A sum of squares for two coupled anharmonic coordinates

(a) A particle in two dimensions has H = −∇² + V with V = x⁴ + 4x²y² + y²/2 (ħ²/2m = 1). E₀ is its lowest energy. Enclose E₀ between a sum of squares and a Gaussian.
(b) As in (a), with V = 2x⁴ + 4x²y² + y²/2.
(c) As in (a), with V = 4x⁴ + 4x²y² + y²/2.

Bounds are rounded outwards (lower ones down, upper ones up). Gaps and percentages come from the rounded numbers as printed.

(a) For any real vector field W, H = ΣAᵢ†Aᵢ + U with Aᵢ = ∂ᵢ + Wᵢ and U = V + div W − |W|². So E₀ ≥ min U.

W = (2x/3, 2y/3) has div W = 4/3 and |W|² = 4x²/9 + 4y²/9, so
  U = x⁴ + 4x²y² − 4x²/9 + y²/18 + 4/3
    = (x² − 2/9)² + 4x²y² + y²/18 + 104/81
and E₀ ≥ 104/81 > 1.28.

W = (x, 2y/3) has div W = 5/3 and |W|² = x² + 4y²/9, so
  U = x⁴ + 4x²y² − x² + y²/18 + 5/3
    = (x² − 1/2)² + 4x²y² + y²/18 + 17/12
and E₀ ≥ 17/12 > 1.41.

Upper bound. Let ψ² be Gaussian with variances (α, β) and mean 0, so that its kinetic energy is 1/(4α) + 1/(4β). Here ⟨V⟩ = 3α² + 4αβ + β/2. With α = 1/4 and β = 1/2, E₀ ≤ (1 + 1/2) + (3/16 + 1/2 + 1/4) = 39/16 < 2.44.

So 1.41 ≤ E₀ ≤ 2.44, a gap of 44% of the zero-point energy. Numerically (uncertified) E₀ ≈ 2.347. On the same scale the lower bounds 1.28 and 1.41 miss it by 45% and 40%, and the upper by 4.0%.

(b) W = (2x/3, 2y/3) has div W = 4/3 and |W|² = 4x²/9 + 4y²/9, so
  U = 2x⁴ + 4x²y² − 4x²/9 + y²/18 + 4/3
    = 2(x² − 1/9)² + 4x²y² + y²/18 + 106/81
and E₀ ≥ 106/81 > 1.30.

W = (4x/3, 2y/3) has div W = 2 and |W|² = 16x²/9 + 4y²/9, so
  U = 2x⁴ + 4x²y² − 16x²/9 + y²/18 + 2
    = 2(x² − 4/9)² + 4x²y² + y²/18 + 130/81
and E₀ ≥ 130/81 > 1.60.

Upper bound. Here ⟨V⟩ = 6α² + 4αβ + β/2. With α = 1/4 and β = 1/2, E₀ ≤ (1 + 1/2) + (3/8 + 1/2 + 1/4) = 21/8 < 2.63.

So 1.60 ≤ E₀ ≤ 2.63, a gap of 40% of the zero-point energy. Numerically (uncertified) E₀ ≈ 2.548. On the same scale the lower bounds 1.30 and 1.60 miss it by 49% and 37%, and the upper by 3.2%.

(c) W = (2x/3, 2y/3) has div W = 4/3 and |W|² = 4x²/9 + 4y²/9, so
  U = 4x⁴ + 4x²y² − 4x²/9 + y²/18 + 4/3
    = 4(x² − 1/18)² + 4x²y² + y²/18 + 107/81
and E₀ ≥ 107/81 > 1.320.

W = (5x/3, 2y/3) has div W = 7/3 and |W|² = 25x²/9 + 4y²/9, so
  U = 4x⁴ + 4x²y² − 25x²/9 + y²/18 + 7/3
    = 4(x² − 25/72)² + 4x²y² + y²/18 + 2399/1296
and E₀ ≥ 2399/1296 > 1.851.

Upper bound. Here ⟨V⟩ = 12α² + 4αβ + β/2. With α = 1/5 and β = 2/5, E₀ ≤ (5/4 + 5/8) + (12/25 + 8/25 + 1/5) = 23/8 = 2.875.

So 1.851 ≤ E₀ ≤ 2.875, a gap of 36% of the zero-point energy. Numerically (uncertified) E₀ ≈ 2.8243. On the same scale the lower bounds 1.320 and 1.851 miss it by 53% and 34%, and the upper by 1.8%.